Stability against breakup of charges (−1, −1, +3, −1) of masses (3, 1.5, 1, 1)

Four point charges move in continuous three-dimensional space, with H = Σ pᵢ²/2mᵢ + Σᵢ<ⱼ qᵢqⱼ/rᵢⱼ and ħ = 1. Particles 1 to 4 have charges −1, −1, +3, −1 and masses 3, 1.5, 1, 1. E is the bottom of the spectrum, at zero total momentum. Labels such as 13 name groups of particles. Is there a bound state, and by how much?

All bounds are rounded outwards (lower ones down, upper ones up). Percentages come from the printed numbers and, except the first trial function's, are rounded down.

By the HVZ theorem the continuum starts at the lowest breakup into two fragments. A trial energy proves binding only against lower bounds on those. A fragment with no attraction counts as 0, and a pair with attraction −g/r and ν = 1/mᵢ + 1/mⱼ has −g²/(2ν). Triples are bounded below by a verified local energy (Barta) or by their pairs. Upper bounds come from Gaussians or from their own breakups. Rounded outwards:
13: g = 3, ν = 4/3, energy −3.375
23: g = 3, ν = 5/3, energy −2.7
34: g = 3, ν = 2, energy −2.25
123: [−5.2592, −5.2496], at least 55% below its pair 13
134: [−4.8402, −4.8300], at least 43% below its pair 13
234: [−4.1599, −4.1537], at least 53% below its pair 23

The breakups are:
fragments | their charges | energy
123 + 4 | +1, −1 | [−5.2592, −5.2496]
134 + 2 | +1, −1 | [−4.8402, −4.8300]
234 + 1 | +1, −1 | [−4.1599, −4.1537]
13 + 24 | +2, −2 | −3.375
14 + 23 | −2, +2 | −2.7
12 + 34 | −2, +2 | −2.25
124 + 3 | −3, +3 | 0
The lowest is 123 + 4. If the lowest breakup has oppositely charged fragments, their 1/r tail binds them. Here every breakup is of that type. So the system is bound whatever a trial function gives.

A first trial function is exp(−Σ aᵢⱼrᵢⱼ²), with a₁₃ = 1.2, a₂₃ = 0.55, a₃₄ = 0.15 and the rest zero. Its kinetic energy is (3/2)Σaν ≈ (3/2)(1.2 × 4/3 + 0.55 × 5/3 + 0.15 × 2) ≈ 4.23. Each ⟨1/r⟩ is √(8/(πΩ)), where Ω is the pair's resistance in a network of conductances aᵢⱼ: Ω₁₂ = 2.652, Ω₁₃ = 0.8333, Ω₁₄ = 7.500, Ω₂₃ = 1.818, Ω₂₄ = 8.485, Ω₃₄ = 6.667. The potential energy is 0.9799 − 3 × 1.748 + 0.5827 − 3 × 1.184 + 0.5478 − 3 × 0.6180 ≈ −8.54. The total, about −4.31, is 18% short of −5.2592.

Sums of such Gaussians, with every aᵢⱼ locally optimized as a random search adds terms, under a growing cap on their widths, give in ball arithmetic the upper bounds U. Margins are relative, and rounded down.
Gaussians | U | margin below −5.2592 | below −5.2496 (no proof) | seconds
1 | −4.74 | −9.88% | −9.71% | 0.02
3 | −5.43 | 3.24% | 3.43% | 0.07
8 | −5.73 | 8.95% | 9.15% | 0.2
20 | −5.8199 | 10.6% | 10.8% | 0.7
60 | −5.8415 | 11.0% | 11.2% | 2.0
200 | −5.8433 | 11.1% | 11.3% | 10

U first passes −5.2592 with three Gaussians. The system is bound, by at least 0.584. A separate splitting of H into triples gives E ≥ −6.001, so the binding energy is at most 0.752.

In the last trial state (⟨1/r⟩ is rounded so as to raise the energy, and ⟨r⟩ is uncertified):
pairs | qᵢqⱼ | ⟨1/r⟩ | ⟨r⟩ | ⟨r⟩ of the pair alone
12 | +1 | 1.2451 | 1.07 | –
13 | −3 | 2.1895 | 0.689 | 0.667
14 | +1 | 0.93251 | 1.49 | –
23 | −3 | 1.5917 | 0.960 | 0.833
24 | +1 | 0.79961 | 1.68 | –
34 | −3 | 1.1067 | 1.41 | 1.00